Moment hierarchy for the mixed-field Ising antiferromagnet on the line graph of the sodalite net, J = (1, 1), g = 6, h = 0.6

Spins 1/2 with Pauli matrices X, Y, Z sit on the infinite line graph of the sodalite net (a site on each of its bonds, with two sites joined if those bonds meet). Its 3D cell has twelve sites (A1 to A12), and A6(1,0,0) is A6 shifted by (1,0,0) cells. Each cell's 36 bonds form two symmetry classes:
class 1, J₁ = 1: A1–A3, A1–A5, A1–A6, A1–A10, A2–A3, A2–A7, A2–A10, A2–A11, A3–A6(1,0,0), A3–A7(0,−1,0), A4–A7, A4–A8, A4–A9, A4–A11, A5–A9(0,−1,0), A5–A10(0,0,1), A5–A12, A6–A8(−1,−1,−1), A6–A12, A7–A8(0,0,−1), A8–A12, A9–A11(−1,0,0), A9–A12, A10–A11(−1,−1,−1) (making a connected net)
class 2, J₂ = 1: A1–A2, A1–A12, A2–A4, A3–A8(0,−1,−1), A3–A10, A4–A12, A5–A6, A5–A11(−1,−1,0), A6–A7(−1,−1,0), A7–A11, A8–A9, A9–A10(0,1,1) (making squares)
H = Σ J ZᵢZⱼ − h Σ Xᵢ − g Σ Zᵢ counts each bond once, with g = 6 and h = 0.6. Bound the ground-state energy per site, e.

Bounds and proved ranges are rounded outwards (lower ends down, upper ends up), and a tiny safety margin can shift even round values. Gaps and percentages come from the printed numbers.

Let z₁, z₂ be the means of ⟨ZZ⟩ over each class, x that of ⟨X⟩ over the sites and m that of ⟨Z⟩ over the sites. Then e = 2z₁ + z₂ − 0.6 x − 6m. Squares give a first bound. Products are symmetrized, so that anticommuting strings cancel, and a string outside H is bounded by ±1.
Call A1 site 0 and A3, A5, A6, A10, A2, A12 sites 1 to 6, with T₁ = Z₀Z₁+Z₀Z₂+Z₀Z₃+Z₀Z₄, T₂ = Z₀Z₅+Z₀Z₆, T₃ = X₀ and T₄ = Z₀. For V = −0.71 − 0.16 T₁ − 0.16 T₂ + 0.23 T₃ + T₄,
  0 ≤ V² = 0.5041 + 0.2272 T₁ + 0.2272 T₂ − 0.3266 T₃ − 1.42 T₄ + 0.0256 T₁² + 0.0512 T₁T₂ − 0.0736 T₁T₃ − 0.32 T₁T₄ + 0.0256 T₂² − 0.0736 T₂T₃ − 0.32 T₂T₄ + 0.0529 T₃² + 0.46 T₃T₄ + T₄².
On average T₁ = 4z₁, T₂ = 2z₂, T₃ = x, T₄ = m, T₁² ≤ 12 + 4z₂, T₁T₂ ≤ 4 + 4z₁, T₁T₃ = 0, T₁T₄ = 4m, T₂² ≤ 4, T₂T₃ = 0, T₂T₄ = 2m, T₃² = 1, T₃T₄ = 0 and T₄² = 1, so 1.1136 z₁ + 0.5568 z₂ − 0.3266 x − 3.34 m ≥ −2.1714.
Multiplying by 1.796 gives e ≥ −3.89984 + R, with the remainder R = −0.00003 z₁ − 0.00002 z₂ − 0.01343 x − 0.00136 m (rounded away from zero). Since z₁ ≤ 1, z₂ ≤ 1, x ≤ 1 and m ≤ 1, R ≥ −0.01484. So e ≥ −3.9147.

Any state bounds e from above. These repeat a unit along the given cell vectors, perhaps with commuting or disjoint gates on top, so that interval arithmetic can evaluate them on the infinite lattice.
optimized unit | repeated by | e ≤
twelve unentangled spins | (1,0,0) (0,1,0) (0,0,1) | −3.2488
twelve spins with 36 commuting gates exp(−iθSᶻSᶻ), one a bond, in local axes | (1,0,0) (0,1,0) (0,0,1) | −3.2816
one 12-site cluster | (1,0,0) (0,1,0) (0,0,1) | −3.2789
two 12-site clusters joined by four 4-site gates | (1,1,0) (1,0,1) (0,1,1) | −3.2957

The matrix ⟨P†Q⟩ over any list of operators is positive semidefinite in every state. A ground state averaged over symmetries keeps its energy, so entries can be equated under translations and 48 point operations, and many vanish or coincide by spin symmetries and time reversal. Optimizing over the remaining entries, or moments, is a semidefinite program, whose dual certificate is verified in interval arithmetic. The list is centred on A1, with 1 included, and reach is the sum of an operator's sites' distances from the centre, in bonds. For example, with A1, A3, A2, A5 as sites 0 to 3, the matrix's real part includes
P \ Q | Z₀ | Z₁ | Z₂ | Z₃ | iY₀
Z₀ | 1 | z₁ | z₂ | z₁ | x
Z₁ | z₁ | 1 | z₁ | ⟨Z₁Z₃⟩ | 0
Z₂ | z₂ | z₁ | 1 | ⟨Z₂Z₃⟩ | 0
Z₃ | z₁ | ⟨Z₁Z₃⟩ | ⟨Z₂Z₃⟩ | 1 | 0
iY₀ | x | 0 | 0 | 0 | 1

rung | operators added (how many) | moments | e ≥ | relative gap to −3.2957 | uncertified z₁, z₂, x, m | seconds
1 | X, Y, Z to reach 1 (21); H's own bond strings to reach 1 (6) | 39 | −3.3190 | 0.71% | 0.47, 0.47, 0.58, 0.73 | <0.1
2 | X, Y, Z to reach 2 (72); H's own bond strings to reach 4 (50) | 377 | −3.3156 | 0.60% | 0.48, 0.48, 0.58, 0.73 | 0.3
3 | other Pauli strings on bonds to reach 2 (96) | 1241 | −3.2988 | 0.094% | 0.54, 0.54, 0.57, 0.76 | 2
4 | X, Y, Z to reach 3 (186); other Pauli strings on bonds to reach 3 (240) | 3977 | −3.2982 | 0.076% | 0.54, 0.54, 0.57, 0.76 | 34

Starting from rung 3's −3.2988, each group of operators is either dropped or extended by one shell, and the extensions' gains were used to choose rung 4:
operators | e ≥ if dropped | next reach (how many) | moments | e ≥ if extended
X, Y, Z | −3.3061 | 3 (186) | 2067 | −3.2987
H's own bond strings | −3.2990 | 5 (94) | 1667 | −3.2987
other Pauli strings on bonds | −3.3156 | 3 (240) | 2955 | −3.2984
Dropping other Pauli strings on bonds costs most, 0.0168 or 542% of that rung's gap. Of the extensions that were run, that of other Pauli strings on bonds gains most, 0.0004 or 13% of that rung's gap.

Rung 4 raises the −3.9147 worked out above to −3.2982, with a separate certificate that isn't printed. So −3.2982 ≤ e ≤ −3.2957, which is 0.0469 to 0.0494 below the unentangled state's −3.2488. Diagonalizing 12 sites with periods (1,0,0) (0,1,0) (0,0,1) gives an uncertified −3.2963. Minimizing and maximizing a mean under rung 3 and e ≤ −3.2957 bounds it too.
symmetry-averaged mean | rung 4, uncertified | best trial state | proved range
z₁ | 0.541 | 0.561 | 0.468 to 0.605
z₂ | 0.541 | 0.560 | 0.467 to 0.605
x | 0.568 | 0.569 | not run
m | 0.763 | 0.773 | 0.725 to 0.797
ZZ on A1–A4 (2 steps) | 0.596 | not run | 0.510 to 0.664
ZZ on A1–A7 (2 steps) | 0.590 | not run | 0.527 to 0.645
ZZ on A1–A4(0,−1,0) (3 steps) | 0.580 | not run | 0.455 to 0.670
ZZ on A1–A7(0,0,1) (3 steps) | 0.582 | not run | not run
ZZ on A1–A1(0,1,0) (4 steps) | 0.583 | not run | not run

At other values of h, rung 3 and a state with commuting gates, its repeating unit and angles chosen afresh for each row, give these bounds, beside the rung's uncertified means:
h | e ≥ | e ≤ | relative gap | z₁ | z₂ | x | m | ZZ on A1–A4
0 | −3.0001 | −2.9999 | 0.0067% | 0.15 | 0.15 | 0.00 | 0.58 | 0.42
0.2 | −3.0890 | −3.0738 | 0.49% | 0.59 | 0.59 | 0.47 | 0.79 | 0.65
0.4 | −3.1893 | −3.1718 | 0.55% | 0.56 | 0.56 | 0.53 | 0.78 | 0.62
0.8 | −3.4159 | −3.3999 | 0.47% | 0.51 | 0.51 | 0.60 | 0.74 | 0.57
1 | −3.5394 | −3.5248 | 0.41% | 0.48 | 0.48 | 0.63 | 0.73 | 0.54
1.4 | −3.8019 | −3.7900 | 0.31% | 0.44 | 0.44 | 0.68 | 0.69 | 0.49